Bottom of the lowest band, from local energies, in a tetragonal lattice with space group P4₂/mnm

A particle in the infinite continuum has H = −∇² + V, where

V = −1.5 C₁ + 5 C₂
C₁ = cos x cos z + cos y cos z
C₂ = sin x sin y cos z

The coordinates are the phases bᵢ·r of the cell's reciprocal basis, so ∇² = ∂x² + ∂y² + 0.75∂z², with energies in units of ħ²b₁²/2m. Reciprocal vectors G = (h, j, l) have integer entries, and |G|² = h² + j² + 0.75l². Bound the least energy E₀, which is measured from V's mean.

Bounds are rounded outwards (lower ones down, upper ones up). Percentages come from the printed numbers.

Term by term V ≥ −(1.5×2 + 5×1) = −8, and subdividing the cell proves V ≥ v = −5.46. To improve on E₀ ≥ −5.46, write H = (∇ + ∇S)†·(∇ + ∇S) + ε, with S real and periodic. Here ε = V + ∇²S − |∇S|² is the local energy of exp(−S). The first term is nonnegative and annihilates exp(−S), so min ε ≤ E₀ ≤ max ε (Barta).

Build S from C₁ and C₂. Each symmetrized wave C below has −∇²C = tC, so its coefficient in ∇Cᵢ·∇Cⱼ is that in CᵢCⱼ times (tᵢ + tⱼ − t)/2.

wave | t | size at most
C₁ | 1.75 | 2
C₂ | 2.75 | 1
C₃ = cos x cos y | 2 | 1
C₄ = cos 2z | 3 | 1
C₅ = cos 2x + cos 2y | 4 | 2
C₆ = sin 2x sin y + sin x sin 2y | 5 | 2
C₇ = cos x cos y cos 2z | 5 | 1
C₈ = cos 2x cos 2z + cos 2y cos 2z | 7 | 2
C₉ = cos 2x cos 2y | 8 | 1
C₁₀ = sin 2x sin y cos 2z + sin x sin 2y cos 2z | 8 | 2
C₁₁ = cos 2x cos 2y cos 2z | 11 | 1

C₁² = 1/2 + C₃ + (1/2) C₄ + (1/4) C₅ + C₇ + (1/4) C₈, so |∇C₁|² = 7/8 + (3/4) C₃ + (1/8) C₄ − (1/16) C₅ − (3/4) C₇ − (7/16) C₈
C₁C₂ = (1/4) C₆ + (1/4) C₁₀, so ∇C₁·∇C₂ = −(1/16) C₆ − (7/16) C₁₀
C₂² = 1/8 + (1/8) C₄ − (1/8) C₅ − (1/8) C₈ + (1/8) C₉ + (1/8) C₁₁, so |∇C₂|² = 11/32 + (5/32) C₄ − (3/32) C₅ + (3/32) C₈ − (5/32) C₉ − (11/32) C₁₁

For S = s₁C₁ + s₂C₂, ε has mean −0.875 s₁² − 0.34375 s₂², and its terms include C₁ times −1.5 − 1.75 s₁ and C₂ times 5 − 2.75 s₂.

The coefficients −6/7 and 20/11 would make ∇²S cancel V. Tuned for a term-by-term estimate, S = −0.38 C₁ + 0.82 C₂ gives
ε = −0.3574875 − 0.835 C₁ + 2.745 C₂ − 0.1083 C₃ − 0.1231125 C₄ + 0.0720625 C₅ − 0.03895 C₆ + 0.1083 C₇ + 0.0001375 C₈ + 0.1050625 C₉ − 0.27265 C₁₀ + 0.2311375 C₁₁.
The waves add up to at most 5.859 in size, so E₀ ≥ −6.22, which is no better than v.

Tuned for the true minimum, S = −0.43 C₁ + 1.1 C₂ gives
ε = −0.577725 − 0.7475 C₁ + 1.975 C₂ − 0.138675 C₃ − 0.212175 C₄ + 0.12499375 C₅ − 0.059125 C₆ + 0.138675 C₇ − 0.03254375 C₈ + 0.1890625 C₉ − 0.413875 C₁₀ + 0.4159375 C₁₁.
At (π/2, π/2, π), ε ≈ −2.34, and subdivision proves −2.42 ≤ ε ≤ 2.3 everywhere.

Since min ε is concave in S, it can be maximized numerically, and then proved by subdivision. The listed waves join S in order of their terms' sizes in the last ε above. The shortfall is measured from the upper end of −1.6293 ≤ E₀ ≤ −1.6292, which Ritz's method and a Schur complement give in 712 fully symmetric functions (the ground state is positive, so it has that symmetry).

waves in S | rounded coefficients of C₁, C₂ | E₀ ≥ | relative shortfall | time
C₁ and C₂ | −0.44, 1.1 | −2.40 | 47% | 63 ms
+ C₁₀, C₁₁ | −0.57, 1.4 | −2.10 | 29% | 0.7 s
+ C₄, C₅, C₉ | −0.55, 1.4 | −1.89 | 16% | 0.4 s
+ C₃, C₆, C₇, C₈ | −0.56, 1.4 | −1.86 | 14% | 0.4 s
+ 11 more from the previous row's ε | −0.64, 1.6 | −1.722 | 5.7% | 0.8 s
+ 22 more from the previous row's ε | −0.67, 1.7 | −1.673 | 2.7% | 1.9 s

The dual of the first row minimizes the energy over densities subject only to the uncertainty relation ⟨−∇²⟩ ≥ (49/64) ⟨C₁⟩²/⟨7/8 + (3/4) C₃ + (1/8) C₄ − (1/16) C₅ − (3/4) C₇ − (7/16) C₈⟩ and those for other mixtures of C₁ and C₂. These means are uncertified:

mean of | relaxed density | ground state
C₁ | 0.57 | 0.58
C₂ | −0.51 | −0.40
−∇² | 1.0 | 1.3

Second-order perturbation theory gives −1.5²×(1/2)/1.75 − 5²×(1/8)/2.75 ≈ −1.779, which is provably too low, by about 9.2% of |E₀|.